Exactly solvable pieces for the spin-3/2 Heisenberg model on the frustrated bilayer breathing kagome lattice, J = (1, −1, 1, 1/4, 3/4)

Spins 3/2 sit on the infinite frustrated bilayer breathing kagome lattice. Its 2D cell has six sites (A1 to A6), and A4(0,−1) is A4 shifted by (0,−1) cells. Each cell's 27 bonds form five symmetry classes:
class 1, J₁ = 1: A1–A4, A1–A5, A2–A3, A2–A6, A3–A6, A4–A5 (in a layer, making triangles)
class 2, J₂ = −1: A1–A4(0,−1), A1–A5(1,−1), A2–A3(0,−1), A2–A6(1,−1), A3–A6(1,0), A4–A5(1,0) (in a layer, making triangles)
class 3, J₃ = 1: A1–A2, A3–A4, A5–A6 (rungs, making dimers)
class 4, J₄ = 1/4: A1–A3, A1–A6, A2–A4, A2–A5, A3–A5, A4–A6 (diagonals between the layers, making hexagons)
class 5, J₅ = 3/4: A1–A3(0,−1), A1–A6(1,−1), A2–A4(0,−1), A2–A5(1,−1), A3–A5(1,0), A4–A6(1,0) (diagonals between the layers, making hexagons)
H = Σ J Sᵢ·Sⱼ counts each bond once, with ħ = 1. Bound the ground-state energy per site, e.

Decimal bounds are rounded outwards (lower ones down, upper ones up). Gaps and percentages come from the printed numbers.

Let cₖ be the mean of ⟨S·S⟩ over class k. The classes have 1, 1, 1/2, 1 and 1 bonds per site, so e = c₁ − c₂ + (1/2)c₃ + (1/4)c₄ + (3/4)c₅. An operator inequality on a small piece, averaged over its symmetry copies, constrains c₁, c₂, c₃, c₄ and c₅ in any state. Minimizing e under such constraints gives a lower bound. A piece's sites are numbered as listed, and a sum of spins shares its letter with its quantum number.

Single bonds allow −15/4 ≤ c₁, c₂, c₃, c₄, c₅ ≤ 9/4, so e ≥ −93/8, with the optimum c = (−15/4, 9/4, −15/4, −15/4, −15/4).

Stars.
(a) On the five-arm star {A1, A2, A3, A4, A5, A6}, K = S₂+…+S₆ and T = S₁+K give S₁·K = (1/2)T(T+1) − (1/2)K(K+1) − 15/8, with minimum −51/4 at (K, T) = (15/2, 6) (next −45/4 at (13/2, 5), then −39/4 at (11/2, 4)). Its bonds 1–4, 1–5 (class 1), 1–2 (class 3) and 1–3, 1–6 (class 4) give 2c₁ + c₃ + 2c₄ ≥ −51/4, which the last optimum's −75/4 violates.
(b) The five-arm star {A1, A2, A4, A5, A3(0,−1), A6(1,−1)} has the levels of (a). Its bonds 1–3, 1–4 (class 1), 1–2 (class 3) and 1–5, 1–6 (class 5) give 2c₁ + c₃ + 2c₅ ≥ −51/4, which the last optimum's −75/4 violates.
By c₂ ≤ 9/4, (a) and (b), e = (−c₂) + (1/8)(2c₁ + c₃ + 2c₄) + (3/8)(2c₁ + c₃ + 2c₅) ≥ −9/4 − 51/32 − 153/32 = −69/8, now at c = (−9/4, 9/4, −15/4, −9/4, −9/4).

Simplices.
(c) On the triangle {A1, A4, A5}, T = S₁+S₂+S₃ gives S₁·S₂ + S₁·S₃ + S₂·S₃ = (1/2)T(T+1) − 45/8, with minimum −21/4 at T = 1/2 (next −15/4 at 3/2, then −5/4 at 5/2). Its three bonds of class 1 give 3c₁ ≥ −21/4, which the last optimum's −27/4 violates.
(d) On the 6-site simplex {A1, A2, A3, A4, A5, A6}, T = S₁+…+S₆ gives (the sum of all pairs' products among S₁, S₂, S₃, S₄, S₅, S₆) = (1/2)T(T+1) − 45/4, with minimum −45/4 at T = 0 (next −41/4 at 1, then −33/4 at 2). Its six class-1, three class-3 and six class-4 bonds give 6c₁ + 3c₃ + 6c₄ ≥ −45/4, which the last optimum's −153/4 violates.
The new optimum also rests on a piece of an earlier kind.
(e) On the three-arm star {A1, A2, A3(0,−1), A6(1,−1)}, K = S₂+S₃+S₄ and T = S₁+K give S₁·K = (1/2)T(T+1) − (1/2)K(K+1) − 15/8, with minimum −33/4 at (K, T) = (9/2, 3) (next −27/4 at (7/2, 2), then −21/4 at (5/2, 1)). Its bonds 1–2 (class 3) and 1–3, 1–4 (class 5) give c₃ + 2c₅ ≥ −33/4, which the last optimum's −33/4 just meets.
By c₂ ≤ 9/4, (e), (c) and (d), e = (−c₂) + (3/8)(c₃ + 2c₅) + (1/4)(3c₁) + (1/24)(6c₁ + 3c₃ + 6c₄) ≥ −9/4 − 99/32 − 21/16 − 15/32 = −57/8, now at c = (−7/4, 9/4, −15/4, 7/4, −9/4).

Complete multipartite pieces gain nothing, as c = (−7/4, 9/4, −15/4, 7/4, −9/4) still satisfies all 39 inequalities kept for these pieces, which aren't listed here.

Pieces with weighted inner bonds.
(f) On the 6-site piece {A1, A2, A3(0,−1), A6(1,−1), A4, A5}, K = S₅+S₆, L = S₂+S₃+S₄+K and T = S₁+L give 4S₁·L + 3S₅·S₆ = 2T(T+1) − 2L(L+1) + (3/2)K(K+1) − 75/4, with minimum −189/4 at (K, L, T) = (1, 11/2, 4) and (2, 13/2, 5) (next −177/4 at (0, 9/2, 3) and (3, 15/2, 6)). Its bonds 1–5, 1–6, 5–6 (class 1), 1–2 (class 3) and 1–3, 1–4 (class 5), counted with their weights, give 11c₁ + 4c₃ + 8c₅ ≥ −189/4, which the last optimum's −209/4 violates.
By c₂ ≤ 9/4, (e), (d) and (f), e = (−c₂) + (9/88)(c₃ + 2c₅) + (1/24)(6c₁ + 3c₃ + 6c₄) + (3/44)(11c₁ + 4c₃ + 8c₅) ≥ −9/4 − 27/32 − 15/32 − 567/176 = −597/88, now at c = (−57/44, 9/4, −15/4, 57/44, −9/4).

Trial states give upper bounds.
Point the spins in a plane, with A1 at 0°, A2 at 180°, A3 at 60°, A4 at 240°, A5 at 120°, A6 at 300°, and turn them by 120° and 240° per cell along the two axes. Then c₁ = (9/4)cos 120°, c₂ = (9/4)cos 0°, c₃ = (9/4)cos 180°, c₄ = (9/4)cos 60° and c₅ = (9/4)cos 180°, so e ≤ −189/32 = −5.90625.
Put A2, A4 and A5 down and A1, A3 and A6 up, reversing with each step along the second axis. Then 4 of 6, 0 of 6, 3 of 3, 2 of 6 and 6 of 6 bonds are antiparallel, so c = (−3/4, 9/4, −9/4, 3/4, −9/4) and e ≤ −45/8 = −5.625.
On each antiparallel bond of class 1, 3 or 5, with i up and j down, now apply exp(−2iθ SˣᵢSʸⱼ), and write s = sin θ, u = cos θ. These gates commute, and a partner of spin S shortens a site's mean spin by u^(2S). Summing 2S over a site's partners gives m = 15 (A1, A2) and 12 (A3, A4, A5, A6). With g = uᵐ⁻¹, a gated bond's ⟨S·S⟩ is multiplied by gᵢgⱼ + s(gᵢ + gⱼ), and any other's by u^(2S) for each partner that its ends don't share:
  c₁ = (3/4)u¹⁸ − (3/2)u²⁵ − (3/2)su¹¹ − (3/2)su¹⁴
  c₂ = (3/4)u⁶ + (3/2)u⁹
  c₃ = −(3/2)u²² − (3/4)u²⁸ − 3su¹¹ − (3/2)su¹⁴
  c₄ = (3/2)u¹⁵ − (3/4)u²⁴
  c₅ = −(3/4)u²² − (3/2)u²⁵ − 3su¹¹ − (3/2)su¹⁴
At s = 0.08, c ≈ (−0.90699, 2.19297, −2.42964, 0.73510, −2.42958) and e ≤ −5.9531.

Each row keeps the pieces above it, except in the last column. Gaps run from the exact fractions above to the −5.9531 of the gated state, relative to its magnitude.
pieces added | inequalities kept for these pieces (the strongest for each left side) | e ≥ | gap | e ≥ from these and single bonds
single bonds | 10 | −11.6250 | 95% | −11.6250
stars | 80 | −8.6250 | 45% | −8.6250
simplices | 12 | −7.1250 | 20% | −7.1250
complete multipartite pieces | 39 | −7.1250 | 20% | −8.7500
pieces with weighted inner bonds | 4874 | −6.7841 | 14% | −6.7841
The last column also rests on:
  6c₂ + 3c₃ + 6c₅ ≥ −45/4, from equal weights on the 6-site simplex {A1, A2, A3(0,−1), A4(0,−1), A5(1,−1), A6(1,−1)}
  2c₃ + 4c₅ ≥ −33/2, from equal weights on the complete bipartite graph of 2 + 3 sites {A1, A4(0,−1), A2, A3(0,−1), A6(1,−1)}
  4c₁ + 2c₃ + 3c₄ ≥ −45/4, from equal weights on the triangular bipyramid {A2, A4, A5, A1, A3}
  c₂ + 2c₃ + 4c₅ ≥ −57/4, from weights 2 (1–2, 1–3, 1–4) and 1 (3–4) on the tailed triangle {A1, A3(0,−1), A2, A6(1,−1)}
  20c₁ + 10c₃ + 20c₄ ≥ −75/2, from weights 4 (3–4, 3–5, 3–6, 4–5, 4–6, 5–6), 3 (1–3, 1–4, 1–5, 1–6, 2–3, 2–4, 2–5, 2–6) and 2 (1–2) on the 6-site simplex {A1, A2, A3, A4, A5, A6}
  for simplices, e = (7/4)(−c₂) + (1/4)(3c₁) + (1/8)(6c₂ + 3c₃ + 6c₅) + (1/24)(6c₁ + 3c₃ + 6c₄) ≥ −63/16 − 21/16 − 45/32 − 15/32 = −57/8
  for complete multipartite pieces, e = (2/3)c₁ + (−c₂) + (1/12)c₅ + (1/6)(2c₃ + 4c₅) + (1/12)(4c₁ + 2c₃ + 3c₄) ≥ −5/2 − 9/4 − 5/16 − 11/4 − 15/16 = −35/4
  for pieces with weighted inner bonds, e = (185/176)(−c₂) + (9/176)(c₂ + 2c₃ + 4c₅) + (3/44)(11c₁ + 4c₃ + 8c₅) + (1/80)(20c₁ + 10c₃ + 20c₄) ≥ −1665/704 − 513/704 − 567/176 − 15/32 = −597/88
Of the inequalities kept in all rows together, 4994 aren't printed above, as no bound in the table needs them.

So −6.7841 ≤ e ≤ −5.9531. The gated state leaves slack 0.0570 in c₂ ≤ 9/4, 0.9612 in (e), 2.9297 in (d) and 8.1179 in (f). Multiplied by 1, 9/88, 1/24 and 3/44, that is 6.9%, 11.8%, 14.7% and 66.6% of the gap of 0.8310. With e ≤ −5.9531, single bonds and the lettered inequalities force −1.750 ≤ c₁ ≤ −0.187; c₂ ≥ 1.419; c₄ ≥ −1.313; c₅ ≤ −0.687.

Varying J₅ alone also uses:
  2c₅ ≥ −6, from equal weights on the two-arm star {A1, A3(0,−1), A6(1,−1)}
  3c₁ − 8c₄ ≥ −57/4, from weights 3 (2–3) and −4 (1–2, 1–3) on the triangle {A1, A3, A6}
The bound is then a broken line:
J₅ | optimal c | e ≥
0 to 3/4 | (−57/44, 9/4, −15/4, 57/44, −9/4) | −897/176 − (9/4)J₅
3/4 to 2 | (−57/44, 9/4, −9/4, 6/11, −3) | −399/88 − 3J₅